Effective mass along ∇z from the ground state's density, in an orthorhombic lattice with space group Pnnn

In the infinite continuum, H = −∇² + (∇²√ρ)/√ρ has ground state √ρ, where

ρ = 1 − 0.2 C₁ + 0.6 C₂ − 0.3 C₃
C₁ = sin x sin y
C₂ = sin x sin z
C₃ = cos x cos y cos z

The coordinates are the phases of the reciprocal basis vectors, in which ∇² = ∂x² + 1.5∂y² + 2∂z². For small k along ∇z the lowest band is φ|k|². Bound φ = m/m*, which is also a mean-field condensate's superfluid fraction at this density.

Bounds are rounded outwards (lower ones down, upper ones up). Percentages come from the printed numbers.

For periodic u, the state √ρ exp(iκ(z + u)) has energy κ²J, where J = ⟨ρ|∇(z + u)|²⟩ is a mean over the cell. The best u is exact to order κ², so φ = min J/2. Subdividing the cell proves 0.19 ≤ ρ ≤ 1.81, so φ ≥ 0.19. By Cauchy–Schwarz, any conserved current also gives a lower bound. A uniform one gives φ ≥ 1/⟨1/ρ⟩ ≥ 0.86, and straight streamlines (Leggett) the mean of each line's harmonic mean, φ ≥ 0.88. At fixed z, ρ averages to 1, so no u(z) improves on φ ≤ 1.

Any u has a residual r = ∇·ρ∇(z + u), and correcting it would lower J by exactly ⟨r (−∇·ρ∇)⁻¹ r⟩. Replacing ρ there by its extremes puts the minimum between J − R/0.19 and J − R/1.81, where R = ⟨r (−∇²)⁻¹ r⟩. These eleven waves are needed, with −∇²f = tf:

wave | t | mean square
f₁ = sin x cos z | 3 | 1/4
f₂ = cos x cos y sin z | 4.5 | 1/8
f₃ = sin y cos z | 3.5 | 1/4
f₄ = sin 2x cos y | 5.5 | 1/4
f₅ = cos 2x sin y cos z | 7.5 | 1/8
f₆ = sin 2z | 8 | 1/2
f₇ = sin 2x sin 2y sin z | 12 | 1/8
f₈ = cos 2x sin 2z | 12 | 1/4
f₉ = sin 2x cos y cos 2z | 13.5 | 1/8
f₁₀ = cos 2y sin 2z | 14 | 1/4
f₁₁ = cos 2x cos 2y sin 2z | 18 | 1/8

∇z·∇C₁ = 0, ∇z·∇C₂ = 2 f₁ and ∇z·∇C₃ = −2 f₂. So u = 0 has r = 1.2 f₁ + 0.6 f₂ and R = 1.2²×(1/4)/3 + 0.6²×(1/8)/4.5 ≈ 0.1300, giving 0.657 ≤ φ ≤ 0.965, which gains nothing from below. Next vary u in f₁ and f₂.

−∇·(C₁∇f₁) = f₃ − 2 f₅
−∇·(C₂∇f₁) = f₆ − (3/2) f₈
−∇·(C₃∇f₁) = (1/2) f₄ + (3/2) f₉
−∇·(C₁∇f₂) = (7/4) f₇
−∇·(C₂∇f₂) = (7/8) f₄ − (15/8) f₉
−∇·(C₃∇f₂) = (1/2) f₆ + (3/4) f₈ + (7/8) f₁₀ + (9/8) f₁₁

With coefficients c₁ and c₂, J = 2 − 0.6 c₁ − 0.15 c₂ + 0.75 c₁² + 0.5625 c₂². Near its minimum, u = 0.4 f₁ + 0.13 f₂ has J ≈ 1.8700 and
r = 0.015 f₂ + 0.08 f₃ − 0.00825 f₄ − 0.16 f₅ − 0.2205 f₆ + 0.0455 f₇ + 0.38925 f₈ + 0.32625 f₉ + 0.034125 f₁₀ + 0.043875 f₁₁.
Then R ≈ 0.00813 (its largest parts being 39% from f₈, 37% from f₆ and 12% from f₉), so 0.913 ≤ φ ≤ 0.933. The best u has the symmetry of ∇z·∇ρ, and all such waves up to a cutoff give:

symmetrized waves in u | J/2 ≤ | φ ≥ | φ ≤ | width/(1 − φ) | time
3 with t ≤ 4.5 | 0.935 | 0.914 | 0.933 | 27% | 4 ms
7 with t ≤ 8 | 0.933 | 0.920 | 0.932 | 17% | 1 ms
17 with t ≤ 15 | 0.9305 | 0.9285 | 0.9303 | 2.6% | 2 ms
39 with t ≤ 25.5 | 0.93017 | 0.92943 | 0.93009 | 0.94% | 5 ms
86 with t ≤ 43.5 | 0.929995 | 0.929935 | 0.929989 | 0.077% | 10 ms
190 with t ≤ 73.5 | 0.9299799 | 0.9299743 | 0.9299794 | 0.0073% | 10 ms
420 with t ≤ 125.5 | 0.92997833 | 0.92997819 | 0.92997832 | 0.00019% | 27 ms

So 1.07529388 ≤ m*/m ≤ 1.07529404. Second order in ρ − 1 gives 1 − 0.1300/2, which is provably too high, by about 7.2% of 1 − φ. Along ∇x, φ lies in [0.9609, 0.9610], so that direction is lighter. Along ∇y, φ lies in [0.9896, 0.9897], so that direction is lighter.

Changing the modulation gives:

ρ | second order | certified φ
1 − 0.1 C₁ + 0.3 C₂ − 0.15 C₃ | 0.9838 | [0.9834, 0.9835]
1 + 0.6 C₂ − 0.3 C₃ | 0.9350 | [0.9307, 0.9308]
1 − 0.2 C₁ − 0.3 C₃ | 0.9950 | [0.9949, 0.9950]
1 − 0.2 C₁ + 0.6 C₂ | 0.9400 | [0.9355, 0.9356]